Glauber dynamics of the Ising antiferromagnet in a field on the kagome lattice

Every site of the kagome lattice (each site has 4 neighbours) has a spin + or −. A configuration's weight has a factor 2/3 per bond with equal spins and 2 per +. At rate 1 each site is redrawn given the rest. Bound the generator's least nonzero decay rate Δ, for all large periodic systems whose sides are multiples of 6 cells.

All bounds and ranges are rounded outwards (lower limits down, upper ones up). The percentage width comes from the printed bounds.

Dobrushin's bound. A one-site difference between two coupled copies heals at rate 1. It spreads to a neighbour no faster than its influence, the total variation by which it changes that neighbour's law. So Δ ≥ 1 − Σ influence. Throughout, outside neighbours are treated as independent, even if shared or adjacent, which only adds cases. A site's law, as one neighbour (the partner) changes, with one row for each value of its odds:
other neighbours | odds +:− without the partner | P(+) if the partner is +, − | influence
+++ | 16:27 | 32/113, 8/17 | 360/1921
++− | 4:3 | 8/17, 2/3 | 10/51
+−− | 3:1 | 2/3, 9/11 | 5/33
−−− | 27:4 | 9/11, 81/89 | 90/979
Here 1 − (4·10/51) gives Δ ≥ 11/51.

Pairs. Minus the generator is a sum H of projectors hₓ = 1 − (conditional average over site x), which commute unless adjacent, so H² ≥ H + Σ{h,h′} over bonds. Also {h,h′} ≥ −c(h + h′), with c the two sites' maximal correlation given the rest. The largest distinct values:
their odds without each other | joint weights | c²
4:3, 4:3 | [[16,18], [18,9]] | 180²/(34·27·34·27) = 100/2601
So the largest c equals the largest influence, and this gains nothing on Dobrushin.

The coefficient of h may depend on the other sites, which h leaves alone. An exact check shows {h,h′} + ah + a′h′ ≥ 0 with these a, listed by the site's odds without its partner, for partner +, −:
16:27 → 0.18, 0.2; 27:4 → 0.09, 0.18; 4:3 → 0.18, 0.23; 3:1 → 0.14, 0.22
Over its bonds, a site's a add up to 4·0.18 = 0.72 amid ++++; 0.2 + 3·0.18 = 0.74 amid +++−; 2·0.23 + 2·0.14 = 0.74 amid ++−−; 0.09 + 3·0.22 = 0.75 amid +−−−; 4·0.18 = 0.72 amid −−−−. The largest possible sum is 0.75, so Δ ≥ 0.25.

Clusters. A semidefinite program shares the products in H² among the bonds and the connected sets of k sites, so that each set's Σb{h,h′} + Σah is ≥ 0 for every boundary. Then Δ ≥ 1 − Σa, summed over the sets that contain a site.
k | shapes | boundary cases | Δ ≥ (each a constant) | Δ ≥ (each a depends on the neighbours) | unknowns in the latter | seconds
2 | 1 | 10 | 0.215 | 0.280 | 8 | 0.01
3 | 2 | 50 | 0.615 | 0.624 | 37 | 0.09
4 | 2 | 136 | 0.618 | 0.627 | 68 | 1
5 | 4 | 517 | 0.622 | 0.634 | 154 | 30
Without the positive products of non-neighbours, k = 5 gives 0.632.

Upper bound. Δ ≤ ⟨H²⟩/⟨H⟩ for any test function. Take Σεₓuₓ, with u = 1, −1 on +, − and ε having phases in multiples of π/3 whose differences have mean cosine −1/2 (averaging over the pattern's symmetric images gives every such bond that mean). With dₓ = hₓuₓ, the ratio is 1 + 2Σ_bonds Re(ε*ε′)⟨dd′⟩/Σ_sites |ε|²⟨d²⟩. Each average lies between its extremes over all boundary conditions of a surrounding patch:
patch | ⟨d²⟩ | ⟨dd′⟩ | Δ ≤
7 sites (0.01 s) | 0.789 to 0.903 | 0.129 to 0.169 | 0.715
10 sites (0.01 s) | 0.807 to 0.896 | 0.135 to 0.165 | 0.699
14 sites (0.02 s) | 0.832 to 0.878 | 0.139 to 0.16 | 0.684
20 sites (0.5 s) | 0.846 to 0.872 | 0.145 to 0.155 | 0.668
Per cell, the last is 1 + (−6·0.145)/(3·0.872). So 0.634 ≤ Δ ≤ 0.668, a width of 5.1% of the upper bound.